The number of promoted electrons in pyridine-2-thione from density matrices under an energy cap

Pyridine-2-thione, C₅H₅NS, is the planar ring NH–C(S)–CH–CH–CH–CH, numbered 1 to 6 in that order, with S7 on C2. The ring atoms lie on a circle in the yz plane, with z pointing from its centre to N1 and numbers increasing from +z towards +y, and outside bonds are radial. It has N1–C2 = 1.38, C2–C3 = 1.44, C3–C4 = 1.37, C4–C5 = 1.43, C5–C6 = 1.37, C6–N1 = 1.36, C2–S7 = 1.68, N–H = 1.01 and C–H = 1.09 Å. Ĥ is the Coulomb Hamiltonian of 8 π electrons (50 more are frozen) in 7 orbitals: π₁² π₂² π₃² π₄² of Hartree–Fock (RHF) in cc-pVDZ, and the 3 virtual π combinations closest to the STO-3G space. Its rounded integrals define a finite-basis problem, not the continuum one. Energies are in mEh, with totals counted from E(RHF) = −644.241 Eh. The Fock levels are π₁ −603 (49% on N1), π₂ −434 (36% on C4), π₃ −408 (24% on C2), π₄ −279 (57% on S7), π₅ 156 (32% on C4), π₆ 214 and π₇ 401 (24% on C4). Percentages are uncertified weights of orbitals on atoms and, below, of vectors in excitations i → a of the RHF determinant (only the largest are listed).

ψ is the lowest of 490 ¹A′ states (in Cs), and A is the number of promoted electrons, the total occupation of the orbitals that RHF leaves empty. Operators are projected on these states. Enclose ⟨A⟩ in ψ by semidefinite programs over the 665 elements of the one- and two-electron density matrices, given the electron number N, the spin S and an upper bound U on the energy. Bounds are rounded outwards. Widths are taken from the printed bounds; other table entries, intermediate steps and diagnostics use unrounded values.

The one-electron matrix of A has the rounded eigenvalues 0 (×4), 1 (×3). Filling the unrounded ones from either end with 4 pairs gives A₋ = 0 ≤ A ≤ A₊ = 6. Every state has ⟨O†O⟩ ≥ 0 for O ~ aa (D), a†a† (Q) and a†a (G), and ⟨O†O + OO†⟩ ≥ 0 for aaa (T1). For O ~ a†a that keep its spin and spatial symmetry, the eigenstate ψ also obeys 21 Brillouin equations ⟨[Ĥ, O]⟩ = 0 (B) and, being the lowest, stability, ⟨[O†, [Ĥ, O]]⟩ ≥ 0 (St). So ⟨A⟩ lies between the extremes of A over all density matrices that pass these tests and have ⟨Ĥ⟩ ≤ U; no gap is needed. With U = −61.79, from full CI, verified dual solutions give these intervals, whose widths are in units of 0.164, the distance from RHF's 0 to the uncertified true 0.164:
conditions | largest block | seconds | energy ≥ | ⟨A⟩ | width
D and occupations ≤ 2 | 28 | 0.49 | −2103 | [A₋, A₊] | 37
DQ | 28 | 0.87 | −240 | [0.01, 3.48] | 21
DQG | 49 | 2.1 | −73 | [0.07, 0.38] | 1.9
DQG + B | 49 | 2.1 | −73 | [0.07, 0.38] | 1.9
DQG + T1 | 112 | 6.9 | −64.6 | [0.10, 0.26] | 0.98
DQG + T1 + B | 112 | 7.0 | −64.6 | [0.10, 0.26] | 0.98

B removes under 3% of the DQG width. It cannot raise the energy bound, since the relaxed set is closed under orbital rotations. T1 takes the distance from that bound to U from 11.21 to 2.81, for which a square-root law predicts a width of 0.31×√(2.81/11.21) ≈ 0.16; it is 0.16. Keeping occupations between 0 and 2, DQG + B gives [0.06, 0.43] without D, [0.05, 0.63] without Q and [0.01, 3.33] without G.

On states of this N and S, with the squares O†O sorted by O's spin, the DQG certificates read, with rounded multipliers, A − 0.07 ⪰ 0.00436(U − Ĥ) + squares, whose mean in ψ includes 36% from triplet G, 30% from singlet G and 15% from singlet Q; and 0.38 − A ⪰ 0.0103(U − Ĥ) + squares, whose mean in ψ includes 38% from singlet G, 22% from singlet Q and 21% from triplet G. DQG's extreme one-electron density matrices (uncertified) differ most in:
element | of A | at the minimum | in ψ | at the maximum
π₅ | 1 | 0.027 | 0.067 | 0.168
π₆ | 1 | 0.027 | 0.063 | 0.139
π₄ | 0 | 1.983 | 1.956 | 1.872
π₂ | 0 | 1.978 | 1.950 | 1.895
The minimum has |⟨[Ĥ, O]⟩| = 7.2 for the rotation of π₁ into π₅, and a violated doublet T1 condition, led by a(π₃) a(π₃) a(π₇). The maximum has |⟨[Ĥ, O]⟩| = 14 for the rotation of π₄ into π₅, and a violated doublet T1 condition, led by a(π₂) a(π₂) a(π₇).

Looser caps give these intervals, beside the extremes over genuine states under the same cap:
cap U | all ¹A′ states (uncertified) | DQG | DQG + B | DQG + B + St
none | – | [A₋, A₊] | [A₋, 5.97] | [A₋, 3.77]
0 (RHF) | [0.00, 0.69] | [A₋, 0.82] | [A₋, 0.82] | [A₋, 0.82]
−58.4 (CISD) | [0.09, 0.25] | [0.05, 0.41] | [0.05, 0.41] | [0.05, 0.41]
−61.79 (full CI) | [0.1607, 0.1664] | [0.07, 0.38] | [0.07, 0.38] | [0.07, 0.38]

With no cap, B and St leave 63% of DQG's interval, and B alone 99.5%. Every other configuration has A ≥ 1, so the RHF determinant has a weight of at least 0.74 in ψ.